Proving the ground-state spin of a seven-site cluster with 11 bonds as a site energy varies

The seven sites have one orbital each, and the 11 bonds are 1–2–3–4–5, 6–7, 1–4, 1–5, 1–6, 2–6, 3–6 and 4–6. The Hamiltonian is H = −t Σ hᵢⱼ + U Σ nᵢ↑nᵢ↓, where hᵢⱼ = Σσ (c†ᵢσ cⱼσ + h.c.) hops along a bond. Here t = 1 and U = 4, so energies are in units of t.

Let H(λ) be this Hamiltonian with the energy of site 7 raised by λ. E(S) is the finite model's lowest energy with six electrons and total spin S. Which spin is lowest at each point of 1.5 ≤ λ ≤ 4?

Lower bounds are rounded down, intervals where the spin is proved are rounded inwards, and those that contain a crossing outwards. Percentages come from the printed intervals.

Values on a grid prove nothing in between, but each E is a minimum of functions linear in λ, and so is concave. It therefore lies above the chord through any two lower bounds, between their points, and below the straight line ⟨H(λ)⟩ of any one trial state, whose slope is that state's occupation of the shifted sites. The lower bounds below come from verified Cholesky factorizations (the numbers of multiplets are 490 for S = 0 and 588 for S = 1; 0.8 s in all), and the lines from the lowest state at each point, rounded upwards.

λ | E(0) ≥ | line above E(0) | E(1) ≥ | line above E(1) | other spins ≥
1.5 | −4.8989 | −6.0027 + 0.736λ | −5.0780 | −6.1828 + 0.7367λ | −4.1249
2.5 | −4.4769 | −5.0169 + 0.2161λ | −4.4849 | −5.5699 + 0.4341λ | −3.5265
2.6 | −4.4565 | −4.9543 + 0.1915λ | −4.4431 | −5.4897 + 0.4026λ | −3.4839
4 | −4.3114 | −4.5384 + 0.0568λ | −4.1056 | −4.6339 + 0.1322λ | −3.1335

The lines above E(0) from λ = 2.6 and 4 meet at λ ≈ 3.0876, at a height of −4.3630. The nearest rival chord, under E(1), is at −4.3256 there and clears both ends too, so S = 0 on that whole interval. Between λ = 2.5 and 2.6, the chord under E(0) minus the line −5.5699 + 0.4341λ above E(1) goes from 0.00775 to −0.01526, which gives S = 1 from 2.5 up to 2.533. Between λ = 2.6 and 2.5, the chord under E(1) minus the line −4.9543 + 0.1915λ above E(0) goes from 0.0133 to −0.00935, which gives S = 0 from 2.6 down to 2.542. The points were chosen one at a time, each near the middle of a long stretch that was still open. Using every interval's chords and the lines from its two ends, they decide this much:

point added | proved | share of the range left open
1.5 and 4 | S = 1 on (1.5, 1.85); S = 0 on (3.39, 4) | 62%
2.5 | S = 1 on (1.5, 2.52); S = 0 on (2.73, 4) | 8.4%
2.6 | S = 1 on (1.5, 2.533); S = 0 on (2.541, 4) | 0.32%

The triplet and the singlet cross somewhere in 2.533 ≤ λ ≤ 2.541. At λ = 2.5 their lines' slopes are 0.4341 and 0.2161, so raising λ favours the singlet.